Where Temple's bound loses for ¹Ag, ³Bu and ¹Bu in He₂H₃⁵⁺ (flat bow tie, R = 1.5 bohr)

Two electrons move in the continuum around fixed nuclei: the equilateral triangles H(1)–He(1)–H(2) and H(1)–H(3)–He(2), of side R, point in opposite directions from H(1), in one plane, with He(1) on the same side as H(3), where R = 1.5. In atomic units Ĥ = h₁ + h₂ + 1/r₁₂, with h = −∇²/2 − 1/r_H(1) − 2/r_He(1) − 1/r_H(2) − 1/r_H(3) − 2/r_He(2). Energies omit the nuclear repulsion, 2·1/1.5 + 4·2/1.5 + 2·2/2.598 + 1/3 + 4/3 ≈ 9.873. The point group is C2h, with H(1) at (0, 0, 0), He(1) at (1.50, 0, 0) and H(2) at (0.75, −1.30, 0) and the others placed by symmetry. In each of the sectors ¹Ag (totally symmetric), ³Bu (transforming like x) and ¹Bu, the levels are E₀ ≤ E₁ ≤ …, with each multiplet counted once. How is a trial function's residual spread over kinetic energy, and what does weighting it gain?

Bounds are rounded outwards (lower ones and ρ down, upper ones up), and gaps and percentages come from the printed numbers. Gaps, w and w·m are rounded up, and shares of ‖r‖² down.

Certified lower bounds on the levels of h include −4.709 (1ag), −4.404 (1bu), −3.429 (2ag) and −3.205 (2bu). Their sums bound the levels of Ĥ, as the repulsion is positive. Bazley's projection, 1/r₁₂ ≥ (Q r₁₂ Q)⁻¹ with Q spanned by the pairs of 30 orbitals, restores part of it:

sector | some low configurations without repulsion | Bazley's E₀ ≥ | Bazley's E₁ ≥
¹Ag | (1ag)² −9.418, (1bu)² −8.808, 1ag 2ag −8.138 | −8.804 | −8.058
³Bu | 1ag 1bu −9.113, 1ag 2bu −7.914, 1bu 2ag −7.833 | −8.691 | −7.424
¹Bu | 1ag 1bu −9.113, 1ag 2bu −7.914, 1bu 2ag −7.833 | −8.191 | −7.344

For a normalized ψ of K symmetrized correlated Gaussians, λ = ⟨Ĥ⟩ is an upper bound and r = (Ĥ − λ)ψ is the residual. If λ < ρ ≤ E₁, then (Ĥ − E₀)(Ĥ − ρ) ≥ 0, which gives Temple's E₀ ≥ λ − ‖r‖²/(ρ − λ). Even with half its kinetic energy, h is certified to stay above −7.7. So with T the electrons' kinetic energy and any s > 0, Ĥ + c ≥ (T + s)/2 for c = 15.4 + s/2. Dividing the product by Ĥ + c discounts the residual's short wavelengths, and gives the weighted bound E₀ ≥ λ − μ(ρ + c)/(ρ − λ) for a certified μ ≥ 2⟨r|(T + s)⁻¹|r⟩. Both norms are rounded up far enough to cover the rounding of λ.

Both norms come from m(t) = ⟨r|exp(−tT)|r⟩, in which kinetic energies above about 1/t are damped: ‖r‖² = m(0), and μ must be at least 2∫exp(−st)m(t)dt over t > 0. That integrand is convex, so trapezoids overestimate it, and any μ ≥ Σ w·m will do. The weight w is exp(−st) times the lengths of the intervals beside t, with 2/s for the unbounded one. Each sector's first table has m for several bases, and that sum for the largest, all rounded up. Its second compares some smaller bases' gaps with their error, estimated by the height δ of their λ above the best one.

¹Ag has ρ = −8.058, s = 2 and c = 16.4:

t | m, K = 16 | m, K = 64 | m, K = 256 | w | w·m
0 | 2.29 | 0.561 | 0.109 | 5.00×10⁻⁶ | 5.45×10⁻⁷
5×10⁻⁶ | not computed | not computed | 0.0141 | 2.00×10⁻⁵ | 2.82×10⁻⁷
2×10⁻⁵ | not computed | not computed | 0.00579 | 9.50×10⁻⁵ | 5.51×10⁻⁷
0.0001 | not computed | 0.0983 | 0.00179 | 0.000480 | 8.60×10⁻⁷
0.0005 | 0.668 | 0.0371 | 0.000554 | 0.00190 | 1.06×10⁻⁶
0.002 | 0.348 | 0.0142 | 0.000213 | 0.00947 | 2.02×10⁻⁶
0.01 | 0.126 | 0.00420 | 6.84×10⁻⁵ | 0.0471 | 3.23×10⁻⁶
0.05 | 0.0301 | 0.000965 | 1.50×10⁻⁵ | 0.172 | 2.58×10⁻⁶
0.2 | 0.00570 | 0.000155 | 1.92×10⁻⁶ | 0.637 | 1.23×10⁻⁶
1 | 0.000474 | 8.78×10⁻⁶ | 9.83×10⁻⁸ | 0.244 | 2.40×10⁻⁸

The sum is at most 1.24×10⁻⁵. With μ = 1.24×10⁻⁵ and λ = −8.791058 the gap is 1.24×10⁻⁵·8.342/0.733058 ≤ 0.000142, against Temple's 0.109/0.733058 ≤ 0.149. So E₀ ∈ [−8.791200, −8.791058].

K | λ | δ | ‖r‖² | μ | Temple gap/δ | weighted gap/δ
4 | −8.694 | 0.0971 | 5.16 | 0.151 | 84 | 20
8 | −8.761 | 0.0301 | 3.57 | 0.0614 | 169 | 24
16 | −8.781 | 0.0101 | 2.29 | 0.0206 | 314 | 24
32 | −8.7892 | 0.00186 | 1.25 | 0.00468 | 919 | 29
64 | −8.79077 | 0.000288 | 0.561 | 0.000774 | 2658 | 31

³Bu has ρ = −7.424, s = 5 and c = 17.9:

t | m, K = 16 | m, K = 64 | m, K = 256 | w | w·m
0 | 1.67 | 0.428 | 0.0918 | 5.00×10⁻⁶ | 4.59×10⁻⁷
5×10⁻⁶ | not computed | not computed | 0.00561 | 2.00×10⁻⁵ | 1.13×10⁻⁷
2×10⁻⁵ | not computed | not computed | 0.00218 | 9.50×10⁻⁵ | 2.08×10⁻⁷
0.0001 | not computed | 0.0444 | 0.000704 | 0.000480 | 3.38×10⁻⁷
0.0005 | 0.293 | 0.0173 | 0.000246 | 0.00190 | 4.68×10⁻⁷
0.002 | 0.157 | 0.00637 | 9.47×10⁻⁵ | 0.00941 | 8.92×10⁻⁷
0.01 | 0.0537 | 0.00177 | 3.07×10⁻⁵ | 0.0457 | 1.41×10⁻⁶
0.05 | 0.0122 | 0.000418 | 7.22×10⁻⁶ | 0.148 | 1.07×10⁻⁶
0.2 | 0.00237 | 6.31×10⁻⁵ | 1.02×10⁻⁶ | 0.203 | 2.08×10⁻⁷

The sum is at most 5.17×10⁻⁶. With μ = 5.17×10⁻⁶ and λ = −8.6873820 the gap is 5.17×10⁻⁶·10.476/1.2633820 ≤ 0.0000429, against Temple's 0.0918/1.2633820 ≤ 0.0727. So E₀ ∈ [−8.6874249, −8.6873820].

K | λ | δ | ‖r‖² | μ | Temple gap/δ | weighted gap/δ
2 | −8.553 | 0.134 | 7.95 | 0.204 | 53 | 14
4 | −8.621 | 0.0664 | 5.41 | 0.0908 | 68 | 12
8 | −8.670 | 0.0174 | 3.11 | 0.0278 | 143 | 13
16 | −8.6833 | 0.00408 | 1.67 | 0.00762 | 325 | 16
64 | −8.68725 | 0.000132 | 0.428 | 0.000314 | 2567 | 20

¹Bu has ρ = −7.344, s = 5 and c = 17.9:

t | m, K = 16 | m, K = 64 | m, K = 256 | w | w·m
0 | 1.96 | 0.565 | 0.112 | 2.00×10⁻⁵ | 2.24×10⁻⁶
2×10⁻⁵ | not computed | not computed | 0.00664 | 0.000100 | 6.64×10⁻⁷
0.0001 | not computed | 0.116 | 0.00225 | 0.000480 | 1.08×10⁻⁶
0.0005 | 0.561 | 0.0510 | 0.000723 | 0.00190 | 1.38×10⁻⁶
0.002 | 0.308 | 0.0178 | 0.000287 | 0.00941 | 2.71×10⁻⁶
0.01 | 0.125 | 0.00507 | 9.45×10⁻⁵ | 0.0457 | 4.32×10⁻⁶
0.05 | 0.0330 | 0.00127 | 2.14×10⁻⁵ | 0.148 | 3.17×10⁻⁶
0.2 | 0.00629 | 0.000203 | 3.03×10⁻⁶ | 0.203 | 6.16×10⁻⁷

The sum is at most 1.62×10⁻⁵. With μ = 1.62×10⁻⁵ and λ = −8.138059 the gap is 1.62×10⁻⁵·10.556/0.794059 ≤ 0.000216, against Temple's 0.112/0.794059 ≤ 0.142. So E₀ ∈ [−8.138275, −8.138059].

K | λ | δ | ‖r‖² | μ | Temple gap/δ | weighted gap/δ
2 | −7.971 | 0.167 | 6.29 | 0.216 | 60 | 22
4 | −8.051 | 0.0871 | 4.43 | 0.108 | 72 | 19
8 | −8.103 | 0.0351 | 4.10 | 0.0579 | 154 | 23
16 | −8.127 | 0.0111 | 1.96 | 0.0169 | 226 | 21
32 | −8.1359 | 0.00216 | 1.19 | 0.00461 | 696 | 28

At most 2.72 m(t) of ‖r‖² can lie at kinetic energies T < 1/t, so the rest lies higher. That share is shown for the largest basis, using a lower bound on its ‖r‖². The table also gives the factors by which the error and the two norms fall as K grows, and the enclosure's width relative to the ionization energy (the ion's ground energy, from a separate trial function, less this level's upper bound: −4.708 + 8.791 = 4.083 for ¹Ag, −4.708 + 8.687 = 3.979 for ³Bu, −4.708 + 8.138 = 3.430 for ¹Bu).

sector | share of ‖r‖² | K | δ falls by | μ by | ‖r‖² by | width | seconds for the largest basis
¹Ag | 1 − 2.72·0.00579/0.108 ≥ 85% at T > 50000 | 16 → 64 | 35 | 27 | 4.1 | 0.0035% | 120
³Bu | 1 − 2.72·0.00561/0.0917 ≥ 83% at T > 200000 | 8 → 64 | 132 | 89 | 7.3 | 0.0011% | 120
¹Bu | 1 − 2.72·0.00664/0.111 ≥ 83% at T > 50000 | 8 → 32 | 16 | 13 | 3.4 | 0.0063% | 120